Contact wells on a network of wires

(a) A network has the vertices A, B, C, wires of lengths AB = 1 and AC = 2, and one infinite lead at B and one infinite lead at C. A continuous ψ on it has the energy ∫ψ′² − Σgᵢψ(i)², with g = (1, 2, −1/2) at the vertices. Enclose the lowest energy E₀.
(b) As in (a), with g = (3/2, 2, −1/2).
(c) As in (a), with g = (2, 2, −1/2).

Bounds are rounded outwards (lower ones down, upper ones up). Gaps and percentages come from the rounded numbers as printed.

(a) At fixed values v on the wells, the least ∫(ψ′² + κ²ψ²) is κv·Mv. A stretch of length L adds coth κL to M's diagonal at both ends and −1/sinh κL between them, and a half-line adds 1. So E₀ ≥ −κ² exactly when κM − diag g ≥ 0, and as no off-diagonal entry is positive it is enough that κ(Mv)ᵢ ≥ gᵢvᵢ for one positive v. Rational e^κ makes M rational.

κ = ln 4 gives (coth, 1/sinh) = (17/15, 8/15) for L = 1 and (257/255, 32/255) for L = 2. With v = (1, 1, 1),
  (126/85) ln 4 ≥ 1, as (Mv)₁ = 182/85 − 8/15 − 32/255 = 126/85
  (8/5) ln 4 ≥ 2, as (Mv)₂ = −8/15 + 32/15 = 8/5
  (32/17) ln 4 ≥ −1/2, as (Mv)₃ = −32/255 + 512/255 = 32/17
so E₀ ≥ −ln²4 > −1.922.

κ = ln 3 gives (coth, 1/sinh) = (5/4, 3/4) for L = 1 and (41/40, 9/40) for L = 2. With v = (8, 14, 1),
  (299/40) ln 3 ≥ 8, as (Mv)₁ = 91/5 − 21/2 − 9/40 = 299/40
  (51/2) ln 3 ≥ 28, as (Mv)₂ = −6 + 63/2 = 51/2
  (9/40) ln 3 ≥ −1/2, as (Mv)₃ = −9/5 + 81/40 = 9/40
so E₀ ≥ −ln²3 > −1.207.

κ = ln(11/4) gives (coth, 1/sinh) = (137/105, 88/105) for L = 1 and (14897/14385, 3872/14385) for L = 2. Then v = (1, 2, 0) has Mv = (9554/14385, 132/35, −3872/14385), and κv·Mv = (9554/14385 + 264/35) ln(11/4) < 1 + 8 = Σgv². So E₀ ≤ −ln²(11/4) < −1.023.

So −1.207 ≤ E₀ ≤ −1.023, a gap of 15% of |E₀|. Numerically (uncertified) E₀ ≈ −1.1960. On the same scale the lower bounds −1.922 and −1.207 miss it by 61% and 0.92%, and the upper by 14%.

(b) κ = ln 4 gives (coth, 1/sinh) = (17/15, 8/15) for L = 1 and (257/255, 32/255) for L = 2. With v = (1, 1, 1),
  (126/85) ln 4 ≥ 3/2, as (Mv)₁ = 182/85 − 8/15 − 32/255 = 126/85
  (8/5) ln 4 ≥ 2, as (Mv)₂ = −8/15 + 32/15 = 8/5
  (32/17) ln 4 ≥ −1/2, as (Mv)₃ = −32/255 + 512/255 = 32/17
so E₀ ≥ −ln²4 > −1.922.

κ = ln(10/3) gives (coth, 1/sinh) = (109/91, 60/91) for L = 1 and (10081/9919, 1800/9919) for L = 2. With v = (3, 4, 1),
  (5418/1417) ln(10/3) ≥ 9/2, as (Mv)₁ = 65886/9919 − 240/91 − 1800/9919 = 5418/1417
  (620/91) ln(10/3) ≥ 8, as (Mv)₂ = −180/91 + 800/91 = 620/91
  (14600/9919) ln(10/3) ≥ −1/2, as (Mv)₃ = −5400/9919 + 20000/9919 = 14600/9919
so E₀ ≥ −ln²(10/3) > −1.450.

κ = ln 3 gives (coth, 1/sinh) = (5/4, 3/4) for L = 1 and (41/40, 9/40) for L = 2. Then v = (1, 1, 0) has Mv = (61/40, 3/2, −9/40), and κv·Mv = (61/40 + 3/2) ln 3 < 3/2 + 2 = Σgv². So E₀ ≤ −ln²3 < −1.206.

So −1.450 ≤ E₀ ≤ −1.206, a gap of 18% of |E₀|. Numerically (uncertified) E₀ ≈ −1.3700. On the same scale the lower bounds −1.922 and −1.450 miss it by 40% and 5.8%, and the upper by 12%.

(c) κ = ln(11/3) gives (coth, 1/sinh) = (65/56, 33/56) for L = 1 and (7361/7280, 1089/7280) for L = 2. With v = (4, 4, 1),
  (8999/1456) ln(11/3) ≥ 8, as (Mv)₁ = 15811/1820 − 33/14 − 1089/7280 = 8999/1456
  (44/7) ln(11/3) ≥ 8, as (Mv)₂ = −33/14 + 121/14 = 44/7
  (2057/1456) ln(11/3) ≥ −1/2, as (Mv)₃ = −1089/1820 + 14641/7280 = 2057/1456
so E₀ ≥ −ln²(11/3) > −1.689.

κ = ln(7/2) gives (coth, 1/sinh) = (53/45, 28/45) for L = 1 and (2417/2385, 392/2385) for L = 2. Then v = (1, 1, 0) has Mv = (3742/2385, 14/9, −392/2385), and κv·Mv = (3742/2385 + 14/9) ln(7/2) < 2 + 2 = Σgv². So E₀ ≤ −ln²(7/2) < −1.569.

So −1.689 ≤ E₀ ≤ −1.569, a gap of 7.3% of |E₀|. Numerically (uncertified) E₀ ≈ −1.6329. On the same scale the lower bound misses it by 3.4%, and the upper by 3.9%.